Chiral Rabi model with a Kerr term: lowest level of a sector

A doublet (σz = ±1, σ₊ = σ₋† = |↑⟩⟨↓|) couples to untruncated oscillators a and b. In units of a's quantum,
H = a†a + b†b + 0.02a†²a² + 0.6(aσ₊ + a†σ₋) + 0.6(b†σ₊ + bσ₋).
Enclose the lowest energy E among the states that H connects to |0,0,↓⟩ (no quanta in a, none in b).

Bounds are rounded outwards (lower ones down, upper ones up). Gaps, misses and percentage errors come from the printed numbers.

aσ₊ annihilates |0,0,↓⟩, and b†σ₊ and a†σ₋ alternately generate |0,0,↓⟩, |0,1,↑⟩, |1,1,↓⟩, |1,2,↑⟩, |2,2,↓⟩, …. In this chain d(n) = ⟨n|H|n⟩ and β(n) = ⟨n−1|H|n⟩², counting sites from 0.
|j,j,↓⟩: d(2j) = j + j + 0.02j(j−1) = 0.02j² + 1.98j, β(2j) = 0.36j.
|j,j+1,↑⟩: d(2j+1) = j + (j+1) + 0.02j(j−1) = 0.02j² + 1.98j + 1, β(2j+1) = 0.36(j+1).
Thus d = 0, 1, 2, 3, 4.04, 5.04, 6.12, 7.12, … and β = 0, 0.36, 0.36, 0.72, 0.72, 1.08, 1.08, 1.44, ….

For any weight q > 0, a link can lower the energy by at most qψ(n)² + (β/q)ψ(n−1)², by a completed square. So H ≥ diag R, with R(n) = d(n) − q(n) − β(n+1)/q(n+1) and q(0) = 0. The weights q(2j) = j and q(2j+1) = j+1 give
R(2j) = 0.02j² + 1.98j − j − 0.36 = 0.02j² + 0.98j − 0.36,
R(2j+1) = 0.02j² + 1.98j + 1 − (j+1) − 0.36 = 0.02j² + 0.98j − 0.36.
So R = −0.36, −0.36, 0.64, 0.64, 1.68, … and E ≥ R(0) = −0.36.

Now keep sites 0 to 3 exact. For the tail, q(2j) = 1.5j and q(2j+1) = 1.5(j+1) give
R(2j) = 0.02j² + 1.98j − 1.5j − 0.24 = 0.02j² + 0.48j − 0.24,
R(2j+1) = 0.02j² + 1.98j + 1 − 1.5(j+1) − 0.24 = 0.02j² + 0.48j − 0.74.
Beyond site 3, R(n) ≥ R(5) = 0.3 ≥ x = −0.316, so there the pivots of H − x, eliminated inwards by p(n) = d(n) − x − β(n+1)/p(n+1), are at least q(n). From q(4) = 3, rounding down:
p(3): 3.316 − 0.72/3 → 3.076
p(2): 2.316 − 0.72/3.076 → 2.081
p(1): 1.316 − 0.36/2.081 → 1.143
p(0): 0.316 − 0.36/1.143 → 0.001
All are positive, so E ≥ −0.316. The state ψ = (20, −10, 3, −1) has Σψ² = 510 and Σdψ² = 100 + 18 + 3 = 121, and the links subtract 2(200√0.36 + 30√0.36 + 3√0.72) ≥ 281.09, so ⟨H⟩ ≤ (121 − 281.09)/510 ≤ −0.313.

The coupling lowers the level by S = d(0) − E ≈ 0.315. Each row is a separate certificate, whose pivots keep more digits than the worked ones.
last site kept | lower (pivots) | upper (chain cut there) | gap/S | time
1 | −0.331 | −0.281 | 0.16 | 3 ms
2 | −0.3153 | −0.3114 | 0.012 | 4 ms
3 | −0.31519 | −0.31488 | 9.8e-4 | 3 ms
4 | −0.315098 | −0.315085 | 4.1e-5 | 4 ms
5 | −0.31509616 | −0.31509564 | 1.7e-6 | 3 ms
6 | −0.315096011 | −0.315095996 | 4.8e-8 | 4 ms

The bound −0.36 misses by 14% of S, of which 42% is ⟨R⟩ − R(0) and 58% the dropped squares. Uncertified, ⟨a†a⟩ ≈ 0.0189, ⟨b†b⟩ ≈ 0.232 and ⟨σz⟩ ≈ −0.573.

Second-order perturbation theory about site 0 gives 0 − 0.36/1 ≈ −0.3600, which is too low by 14% of S. Fourth order adds (0.36/1²)(0.36/1 − 0.36/2) ≈ 0.0648, and the sum, −0.2952, is too high by 6.3% of S.

With the couplings scaled by λ, new round weights, and the miss and S taken from each row's upper bound:
λ | bound from the least R | E | its miss/S
0.25 | −0.022500 | [−0.022255, −0.022254] | 1.1%
0.5 | −0.09000 | [−0.08638, −0.08637] | 4.2%
1.5 | −0.6550 | [−0.6412, −0.6411] | 2.2%
2 | −1.152 | [−1.042, −1.041] | 11%
3 | −2.160 | [−2.045, −2.044] | 5.7%